Frenkel–Kontorova chain in the potential 0.2(1 − cos 2x) + 0.1(1 − cos 3x)

An infinite classical chain has atoms at real positions xᵢ, measured as phases of the substrate (radians in H), and H = Σ [W(xᵢ₊₁ − xᵢ) + V(xᵢ)], with W(d) = (d − a)²/2 and V(x) = 0.2(1 − cos 2x) + 0.1(1 − cos 3x). Bound the least energy per site, E₀, over all configurations and mean spacings, for a = 30°, 60°, 95°, 105°, 140° and 160°.

Bounds are rounded outwards (lower ones down, upper ones up). Gaps come from the printed bounds.

Give the link from x to y the energy W(y − x) + (V(x) + V(y))/2 + u(y) − u(x). For any bounded u the last two terms telescope, so the cheapest link bounds E₀ from below. The symmetry (x, y) → (−y, −x) allows an odd u, so take u = Σ bₘ sin mx, with m = 1 to n. A linear program chooses the bₘ, and interval arithmetic on a refined grid, with a bound on the curvature between its points, proves each minimum. By periodicity only |y − x − a| ≤ π matters.

For a = 30°, the trial state, from a search of periodic ones, has every x = 0°. It gives E₀ ≤ 0.13708, while states with mean steps of 51.4° and 60° lie 149% and 202% higher (such comparisons use unrounded energies, and omit rivals with periods over 7 sites, which can lie closer or slightly lower). With u = 0 a cheapest link runs from about −11° to 11°, and changes sin x by 0.38, which a chain cannot do on average. Percentages are relative to the upper bound.

n | bₘ | lower bound | gap
0 | – | 0.0403 | 71%
1 | 0.17 | 0.0929 | 32%
2 | 0.28, 0.12 | 0.13707 | 0.0073%

For a = 60°, the trial state takes x = −22.4°, 22.4°, 99.2°, 153.5°, 206.5°, 260.8° and repeats 360° further on, a mean step of 60°. It gives E₀ ≤ 0.27664, while states with mean steps of 51.4° and 72° lie 2.2% and 4.8% higher. With u = 0 a cheapest link runs from about −22° to 22°, and changes sin x by 0.75. A step is skipped if the linear program's unrounded optimum gains under 0.1% on the step before.

n | bₘ | lower bound | gap
0 | – | 0.154 | 44%
1 | 0.026 | 0.173 | 37%
2 | 0.0408, 0.0604 | 0.2625 | 5.1%
3 | – | gains under 0.1% | –
5 | not listed | 0.27245 | 1.5%
8 | not listed | 0.27562 | 0.37%

For a = 95°, the trial state takes x = 34.3°, 140.9°, 240.4°, 360°, 479.6°, 579.1°, 685.7° and repeats 720° further on, a mean step of 102.9°. It gives E₀ ≤ 0.26682, while states with mean steps of 90° and 120° lie 0.57% and 6.4% higher. With u = 0 a cheapest link runs from about 13° to 118°, and changes sin x by 0.66.

n | bₘ | lower bound | gap
0 | – | 0.1926 | 28%
1 | 0.02 | 0.2047 | 23%
2 | −0.005, −0.016 | 0.2079 | 22%
3 | 0.034, −0.006, −0.065 | 0.2521 | 5.5%
5 | not listed | 0.25837 | 3.2%
8 | not listed | 0.26537 | 0.54%

For a = 105°, the trial state takes x = 0°, 125.6°, 234.4° and repeats 360° further on, a mean step of 120°. It gives E₀ ≤ 0.22297, while states with mean steps of 102.9° and 90° lie 16% and 34% higher. With u = 0 a cheapest link runs from about 11° to 124°, and changes sin x by 0.64.

n | bₘ | lower bound | gap
0 | – | 0.1635 | 27%
1 | 0.04 | 0.1872 | 16%
2 | −0.0043, −0.0309 | 0.1966 | 12%
3 | 0.0123, −0.0381, −0.0747 | 0.22172 | 0.56%
5 | not listed | 0.22296 | 0.0045%

For a = 140°, the trial state takes x = 16.7°, 180°, 343.3°, 480.9°, 599.1° and repeats 720° further on, a mean step of 144°. It gives E₀ ≤ 0.23331, while states with mean steps of 120° and 154.3° lie 7.0% and 10% higher. With u = 0 a cheapest link runs from about 3° to 145°, and changes sin x by 0.52.

n | bₘ | lower bound | gap
0 | – | 0.104 | 55%
1 | 0.1 | 0.1383 | 41%
2 | −0.004, −0.101 | 0.1908 | 18%
3 | −0.0249, −0.0978, 0.0584 | 0.23003 | 1.4%
5 | not listed | 0.23142 | 0.81%
8 | not listed | 0.23329 | 0.0086%

For a = 160°, the trial state takes x = 0°, 180° and repeats 360° further on, a mean step of 180°. It gives E₀ ≤ 0.16093, while states with mean steps of 154.3° and 144° lie 44% and 68% higher. With u = 0 a cheapest link runs from about −160° to 0°, and changes sin x by 0.34.

n | bₘ | lower bound | gap
0 | – | 0.0983 | 39%
1 | 0.06 | 0.1100 | 32%
2 | 0, −0.17 | 0.16087 | 0.037%

The lower bounds took 7 s.